Choosing moments to bound the energy of a C₁₀H₁₀ hydrocarbon with one triangle in the Pariser–Parr–Pople model

The molecule is C₁₀H₁₀, with the SMILES C=CC=CC(C=C)=C1C=C1. Its 10 carbons, numbered in that order, have one π orbital each, and the 10 bonds are 1–2–…–7, 8–9–10, 5–8 and 8–10. The Hamiltonian is H = −Σ tᵢⱼhᵢⱼ + U Σ nᵢ↑nᵢ↓ + Σ Vᵢⱼ(nᵢ − 1)(nⱼ − 1), where hᵢⱼ = Σσ (c†ᵢσ cⱼσ + h.c.) hops along a bond. The hopping tᵢⱼ is 2.2 eV on 2–3, 4–5, 5–6, 8–9 and 8–10, and 2.6 eV on the other bonds, with U = 11.13 eV. The geometry is idealized as flat, with bonds of 1.4 Å, regular rings, radial bonds from the rings and 120° angles in the chains; 1–2–3–4, 2–3–4–5, 3–4–5–6, 8–5–6–7 and 4–5–8–9 are trans. The last sum has each pair of atoms once. At r Å apart, Vᵢⱼ is the Mataga–Nishimoto form U/(1 + Ur/14.4) rounded to 0.01 eV, which at the shortest distances gives 5.35 eV at 1.40 Å, 3.87 eV at 2.425 Å and 3.60 eV at 2.705 Å.

E₀ is the lowest energy of this finite lattice model with 10 π electrons. Which of nine families of constraints raise a lower bound on it most cheaply?

Bounds are rounded outwards (lower ones down, upper ones up), and in the table of candidates, shares between 1.5% and 2% are rounded down. Unless stated otherwise, gaps and percentages come from the printed numbers.

The Hückel levels are −5.497, −4.108, −3.325, −2.040, −0.448, 1.803, 2.427, 2.600, 3.698 and 4.891 eV, so 10 free electrons close a shell below a gap of 2.251 eV, at a total of −30.84 eV. With the interaction, the best determinant found, which breaks spin symmetry with |n↑ − n↓| up to 0.60, gives E₀ ≤ −15.812 eV, and a Lanczos vector of spin 0 over 63,504 determinants gives E₀ ≤ −18.523 eV. Their difference, 2.711 eV, serves as the correlation energy.

A ground state makes the matrix ⟨A†B⟩ positive semidefinite for A, B in any list of operators, and has ⟨A†(Σnᵢ − 10)⟩ = 0, so the least ⟨H⟩ under these conditions is a lower bound. The first list has 1, cᵢσ, nᵢ, nᵢ↑nᵢ↓, cᵢ↑cᵢ↓, the spins Sᵢ and their adjoints. Averaging over spin rotations leaves 335 unknown moments, and the bound is −29.838 eV. No state has the optimal moments found. They make atom 2 empty, single and double with probabilities p₀ = 0.000, p₁ = 1.000 and p₂ = 0.000, for which Cauchy–Schwarz limits √(⟨h₁₂⟩² + ⟨h₂₃⟩²) to √(8p₁)(√p₀ + √p₂) = 0.00, yet they have √(1.798² + 0.848²) = 1.99.

At atom 5 the equations of motion are
  [c₅↑, H] = −2.2c₄↑ − 2.2c₆↑ − 2.6c₈↑ + 11.13n₅↓c₅↑ + φc₅↑,
  [n₅↓c₅↑, H] = 11.13n₅↓c₅↑ + φn₅↓c₅↑ − 2.2(n₅↓c₄↑ − S⁻₅c₄↓ + c†₄↓c₅↑c₅↓) − 2.2(n₅↓c₆↑ − S⁻₅c₆↓ + c†₆↓c₅↑c₅↓) − 2.6(n₅↓c₈↑ − S⁻₅c₈↓ + c†₈↓c₅↑c₅↓),
where φ = 5.35(n₄ − 1) + 5.35(n₆ − 1) + 5.35(n₈ − 1) + 3.87(n₃ − 1) + … is the potential of the other atoms.
They suggest some of these nine candidates, each taken together with adjoints, spin-rotated images and i ↔ j:
- Hubbard operators: nᵢ↓cᵢ↑ on the 10 atoms
- bond hops: c†ᵢσ cⱼσ′ on the 10 bonds
- spin-dressed electrons: Sᶻᵢcⱼ↑ + S⁻ᵢcⱼ↓ on the 10 bonds
- charge-dressed electrons: nᵢcⱼ↑ on the 10 bonds
- spin twists: Sᵢ×Sⱼ on the 10 bonds
- assisted hops: Σσ (nᵢ,−σ − ½)c†ᵢσ cⱼσ on the 10 bonds
- distant spin dressings: Sᶻᵢcₖ↑ + S⁻ᵢcₖ↓ on the 9 pairs i, k two bonds apart
- distant charge dressings: nᵢcₖ↑ on the 9 pairs i, k two bonds apart
- two-site density matrices: ρ ⪰ 0 on the 10 bonds

Each round tries every candidate left. The table gives the share of the remaining gap that it closes, and in brackets the moments that it adds. Of those that close at least 2% and a third of the round's largest share, the best per added moment is kept. A row ends when its family is kept. We stop after six rounds. Figures for sets whose bounds aren't printed use unrounded values.

candidate | round 1 | round 2 | round 3 | round 4 | round 5 | round 6
Hubbard operators | 78% (135) | 65% (105)
bond hops | 92% (422) | 87% (402) | 68% (402)
spin-dressed electrons | 0% (358) | 38% (328) | 35% (482) | 43% (449) | 38% (425)
charge-dressed electrons | 61% (356) | 33% (326) | 45% (480) | 17% (447) | 16% (447) | 30% (720)
spin twists | 0% (45) | 10% (45) | 0.2% (45) | 15% (135)
assisted hops | 52% (737) | 29% (707) | 11% (698) | 29% (965) | 37% (959) | 26% (932)
distant spin dressings | 0% (303) | 8% (303) | 10% (414) | 18% (374) | 14% (356) | 12% (632)
distant charge dressings | 1.8% (301) | 5% (301) | 22% (412) | 1.6% (372) | 1.5% (372) | 12% (667)
two-site density matrices | 44% (30)

round | added | moments | largest block | seconds for the kept set | E₀ ≥ | gap/correlation energy
1 | two-site density matrices | 365 | 20 | 0.3 | −24.874 | 234%
2 | Hubbard operators | 470 | 20 | 0.4 | −20.747 | 82%
3 | bond hops | 872 | 40 | 1.0 | −19.243 | 27%
4 | spin twists | 1007 | 40 | 1.7 | −19.137 | 23%
5 | spin-dressed electrons | 1432 | 40 | 2.5 | −18.906 | 14%
6 | charge-dressed electrons | 2152 | 60 | 9.4 | −18.792 | 9.9%

The spin-dressed electrons work together with the two-site density matrices: they raise the bound by under 0.001 eV in round 1, but by 2.434 eV in round 2. Once the bond hops are in, the gain from charge-dressed electrons falls from 0.993 eV to 0.124 eV. Leaving one family out of the final set multiplies its gap by 1.07 (two-site density matrices), 1.86 (Hubbard operators), 2.5 (bond hops), 1.04 (spin twists), 1.92 (spin-dressed electrons) and 1.42 (charge-dressed electrons).

Here are some uncertified moments of the optima found, beside the trial state's. Spin correlations are left out where the energy needn't fix them yet.

moment | round 1 | round 2 | round 6 | trial state
⟨n₁⟩ | 1.007 | 1.008 | 1.015 | 1.010
⟨n₂⟩ | 0.998 | 1.003 | 1.003 | 0.999
⟨n₃⟩ | 1.006 | 1.023 | 1.031 | 1.026
⟨n₄⟩ | 0.998 | 1.002 | 1.002 | 0.998
⟨n₅⟩ | 1.038 | 1.050 | 1.075 | 1.085
⟨n₁↑n₁↓⟩ | 0.084 | 0.116 | 0.132 | 0.133
⟨n₂↑n₂↓⟩ | 0.080 | 0.149 | 0.148 | 0.147
⟨n₃↑n₃↓⟩ | 0.067 | 0.158 | 0.160 | 0.162
⟨n₄↑n₄↓⟩ | 0.063 | 0.147 | 0.147 | 0.148
⟨n₅↑n₅↓⟩ | 0.073 | 0.194 | 0.207 | 0.216
⟨h₁₂⟩ | 1.462 | 1.557 | 1.599 | 1.645
⟨h₂₃⟩ | 1.314 | 0.897 | 0.731 | 0.656
⟨h₃₄⟩ | 1.327 | 1.455 | 1.507 | 1.560
⟨h₄₅⟩ | 1.028 | 0.871 | 0.758 | 0.667
⟨h₅₆⟩ | 1.095 | 0.791 | 0.674 | 0.622
⟨S₁·S₂⟩ | – | – | −0.474 | −0.494
⟨S₂·S₃⟩ | – | – | −0.125 | −0.091
⟨S₃·S₄⟩ | – | – | −0.421 | −0.438
⟨S₄·S₅⟩ | – | – | −0.127 | −0.084

The mean occupations per one-electron orbital, each rounded on its own, are:

level | round 1 | round 2 | round 6 | trial state
−5.497 | 1.996 | 1.972 | 1.941 | 1.939
−4.108 | 1.984 | 1.955 | 1.918 | 1.913
−3.325 | 1.949 | 1.926 | 1.895 | 1.886
−2.040 | 1.982 | 1.850 | 1.852 | 1.847
−0.448 | 1.635 | 1.556 | 1.665 | 1.700
1.803 | 0.028 | 0.251 | 0.241 | 0.246
2.427 | 0.018 | 0.164 | 0.192 | 0.199
2.600 | 0.296 | 0.233 | 0.128 | 0.102
3.698 | 0.078 | 0.061 | 0.098 | 0.098
4.891 | 0.035 | 0.033 | 0.069 | 0.071

With the multipliers checked in interval arithmetic, the families kept give −18.792 ≤ E₀ ≤ −18.523 eV.